Delsarte–Yudin and Cohn–Woo three-point bounds for 24 particles on the sphere S² with the Gaussian core exp(−3r²)

N = 24 classical particles lie on the unit sphere in ℝ³, and r is the chord between two. The energy E sums exp(−3r²) over all 276 pairs, and E₀ is its minimum.

Bounds are rounded outwards (lower ones down, upper ones up). The percentages that pairs and triples leave or close come from the printed bounds.

With t = x·y = 1 − r²/2, a pair has f(t) = exp(6t − 6). The zonal polynomials of S² are P₁ = t, P₂ = (3t² − 1)/2, P₃ = (5t³ − 3t)/2, P₄ = (35t⁴ − 30t² + 3)/8, P₅ = (63t⁵ − 70t³ + 15t)/8, P₆ = (231t⁶ − 315t⁴ + 105t² − 5)/16, P₇ = (429t⁷ − 693t⁵ + 315t³ − 35t)/16, … By the addition theorem, each structure factor S_k = 1 + (1/12) Σ_pairs P_k(t) is a sum of squares. For h = Σ c_k P_k,
E = 288 c₀ − 12 h(1) + Σ_pairs (f − h) + 12 Σ_(k≥1) c_k S_k,
so E₀ ≥ 288 c₀ − 12 h(1) if h ≤ f and c₁, c₂, … ≥ 0.

Where should h touch f? The uniform moments are ⟨t^j⟩ = 0, 1/3, 0, 1/5, 0, 1/7, 0, 1/9, … If S₁ to S_m vanished, a particle's 23 partners would have Σ t^j = 24⟨t^j⟩ − 1 = −1, 7, −1, 19/5, −1, 17/7, −1, 5/3, … up to j = m. Rule m, the Gauss or Radau quadrature for these sums, puts w partners at each root t of a polynomial. As f's derivatives are nonnegative, its Hermite interpolant there is an h ≤ f. Each has c_k ≥ 0, and proves E₀ ≥ 12 Σ w f. The last column is the rule's own 1 + Σ w P_(m+1)(t), which no real configuration can make negative. All entries are calculated from the unrounded t and w.
m | polynomial | t (w) | f(t) | lower bound | S_(m+1)
1 | 23t + 1 | −1/23 (23) | 0.001910 | 0.5 | −10
2 | (t + 1)(11t − 3) | −1 (5.71), 3/11 (17.29) | 6.144×10⁻⁶, 0.01273 | 2.64 | −11
3 | 10t² + t − 3 | −3/5 (11.36), 1/2 (11.64) | 6.773×10⁻⁵, 0.04979 | 6.96 | −7.0
4 | (t + 1)(15t² − 4t − 3) | −1 (2.5), −1/3 (11.57), 3/5 (8.93) | 6.144×10⁻⁶, 0.0003355, 0.09072 | 9.76 | −6.7
5 | 25t³ + 5t² − 13t − 1 | −0.792 (6.14), −0.076 (9.94), 0.668 (6.91) | 2.134×10⁻⁵, 0.001575, 0.1365 | 11.511 | −4.2
6 | (t + 1)(35t³ − 5t² − 15t + 1) | −1 (1.33), −0.621 (7.07), 0.066 (8.64), 0.698 (5.95) | 6.144×10⁻⁶, 5.966×10⁻⁵, 0.003681, 0.1634 | 12.062 | −2.8
7 | 70t⁴ + 35t³ − 45t² − 15t + 3 | −0.891 (3.3), −0.465 (6.62), 0.146 (7.55), 0.710 (5.52) | 1.182×10⁻⁵, 0.0001523, 0.005940, 0.1758 | 12.2005 | 0.88
At m = 8, the rule has a root outside (−1, 1). Rule 7 has S₉ = 7.4, S₁₀ = 0.36, S₁₁ = −2.2, S₁₂ = 1.2, S₁₃ = −0.013. Imposing S_k ≥ 0 up to k = 24 gives 12.2177.

For an explicit h of degree 6, round the nodes to −1, −0.6, −0.6, 0.1, 0.1, 0.7, 0.7 (doubled where h is tangent). Calculated unrounded and shown to 5 decimals, f's divided differences are
order 0: 0.00001, 0.00007, 0.00007, 0.00452, 0.00452, 0.1653, 0.1653
order 1: 0.00015, 0.00041, 0.00636, 0.0271, 0.26797, 0.99179
order 2: 0.00063, 0.0085, 0.02963, 0.40145, 1.20637
order 3: 0.00715, 0.03019, 0.28601, 1.34153
order 4: 0.02095, 0.19678, 0.81194
order 5: 0.10343, 0.47319
order 6: 0.21751
h = 0.00001 + 0.00015(t + 1) + 0.00063(t + 1)(t + 0.6) + 0.00715(t + 1)(t + 0.6)² + 0.02095(t + 1)(t + 0.6)²(t − 0.1) + 0.10343(t + 1)(t + 0.6)²(t − 0.1)² + 0.21751(t + 1)(t + 0.6)²(t − 0.1)²(t − 0.7)
= 0.00218 + 0.02013t + 0.02875t² + 0.0112t³ + 0.16909t⁴ + 0.38619t⁵ + 0.21751t⁶
= 0.07666 + 0.19236 P₁ + 0.21936 P₂ + 0.17612 P₃ + 0.10644 P₄ + 0.04904 P₅ + 0.01507 P₆.
Here f − h = (t + 1)(t + 0.6)²(t − 0.1)²(t − 0.7)² f⁽⁷⁾(ξ)/5040 ≥ 0, h(1) = 0.83505 and E₀ ≥ 12.05.

Could real particles follow rule 7? Call its shells A, B, C, D. The polynomials ℓ_a = Σ ℓ_ak P_k that are 1 on shell a and 0 on the others are 0.1163 − 0.432 P₁ + 0.3686 P₂ − 0.5656 P₃, 0.3397 − 0.1935 P₁ + 0.0765 P₂ + 1.3084 P₃, 0.2211 − 0.1432 P₁ − 1.2044 P₂ − 1.1193 P₃, 0.3229 + 0.7687 P₁ + 0.7594 P₂ + 0.3765 P₃. Sums of their products would be uniform averages, so a pair in shell c, at t, would carry 24 Σ ℓ_ak ℓ_bk P_k(t)/n_k − ℓ_a(1)δ_bc − ℓ_b(1)δ_ac triangles with the other sides a and b, where n_k = 1, 3, 5, 7 counts harmonics. The table uses the unrounded t and ℓ, and takes each triangle on one of its sides.
ab on c | Gram determinant | count
AA on A | −2.796 | −0.003
AB on A | −1.542 | 0.01
AC on A | −0.378 | 0.013
AD on A | 0.036 | 2.284
BB on A | −0.611 | −0.012
BC on A | 0.089 | 3.468
BD on A | 0.074 | 3.157
CC on A | 0.126 | 3.982
CD on A | −0.504 | 0.089
DD on A | −1.702 | −0.007
BB on B | 0.151 | 2.182
BC on B | 0.609 | 1.783
BD on B | 0.37 | 1.663
CC on B | 0.722 | 1.789
CD on B | 0.162 | 2.25
DD on B | −0.694 | 0.035
CC on C | 0.943 | 1.523
CD on C | 0.483 | 1.717
DD on C | 0.117 | 1.793
DD on D | 0.203 | 2.033
The count is negative for AA on A, BB on A and DD on A. The count is positive, although a negative determinant forbids the triangle, for AB on A, AC on A, CD on A and DD on B.

For three distinct particles x, y, z let u = x·y, v = x·z, p = y·z − uv and q = (1 − u²)(1 − v²). The zonal polynomials of the azimuths about x become Q₀ = 1, Q₁ = p, Q₂ = 2p² − q, Q₃ = 4p³ − 3pq, Q₄ = 8p⁴ − 8p²q + q², Q₅ = 16p⁵ − 20p³q + 5pq², … Averaged over triples, M_k[i, j] = 22⟨u^i v^j Q_k⟩ + ⟨u^(i+j) (1 − u²)^k⟩ is positive semidefinite, by the same addition theorem, and the Gram determinant requires q ≥ p². A semidefinite program adds this up to total degree D, and interval arithmetic verifies its bound.
D | moments | nearest shells t (w) with w > 0.06, uncertified | lower bound | seconds
14 | 146 | …, −0.44 (2.6), −0.38 (1.7), 0.07 (4.9), 0.26 (3), 0.71 (5.4) | 12.2178 | 6.9
16 | 203 | …, −0.42 (4.1), 0.05 (4), 0.22 (3.8), 0.52 (0.2), 0.71 (5.3) | 12.2208 | 9.6
At D = 16 the partners aren't all resolved into sharp shells. Each t is a group's mean, and the rms spread about the means is 0.03.

The best of 1000 numerical descents has, numerically, the point group O and the same distances around every particle, with t from −0.968 to 0.747. Its verified energy gives 12.2208 ≤ E₀ ≤ 12.2502. Random positions average 23.00, so the correlation energy (the amount that the upper bound saves) is 10.75. Pairs alone leave 0.30% of the correlation energy. Triples close 0.3% of that at D = 14 and 9.5% at D = 16, leaving 0.27%.

At D = 16 the gain over pairs (uncertified) falls to 91% without q ≥ p², 92% without M₀, 25% without M₁, 38% without M₂ and 28% without M₃. It stays above 95% without any one of M₄ and M₅. These tests don't cover the other constraints. S₁ to S₁₀ are 0, 0, 0, 0, 0, 0.00024, 0, 1.7, 5.7, 0.23 in the relaxed optimum (where 0 means under 10⁻⁴) and 0, 0, 0, 0.00060, 0, 0.012, 0, 2.7, 3.9, 0.84 in the trial. On the trial, the certificate's slack comes from penalized triangles (77%), the S_k (11%) and smaller terms (12%).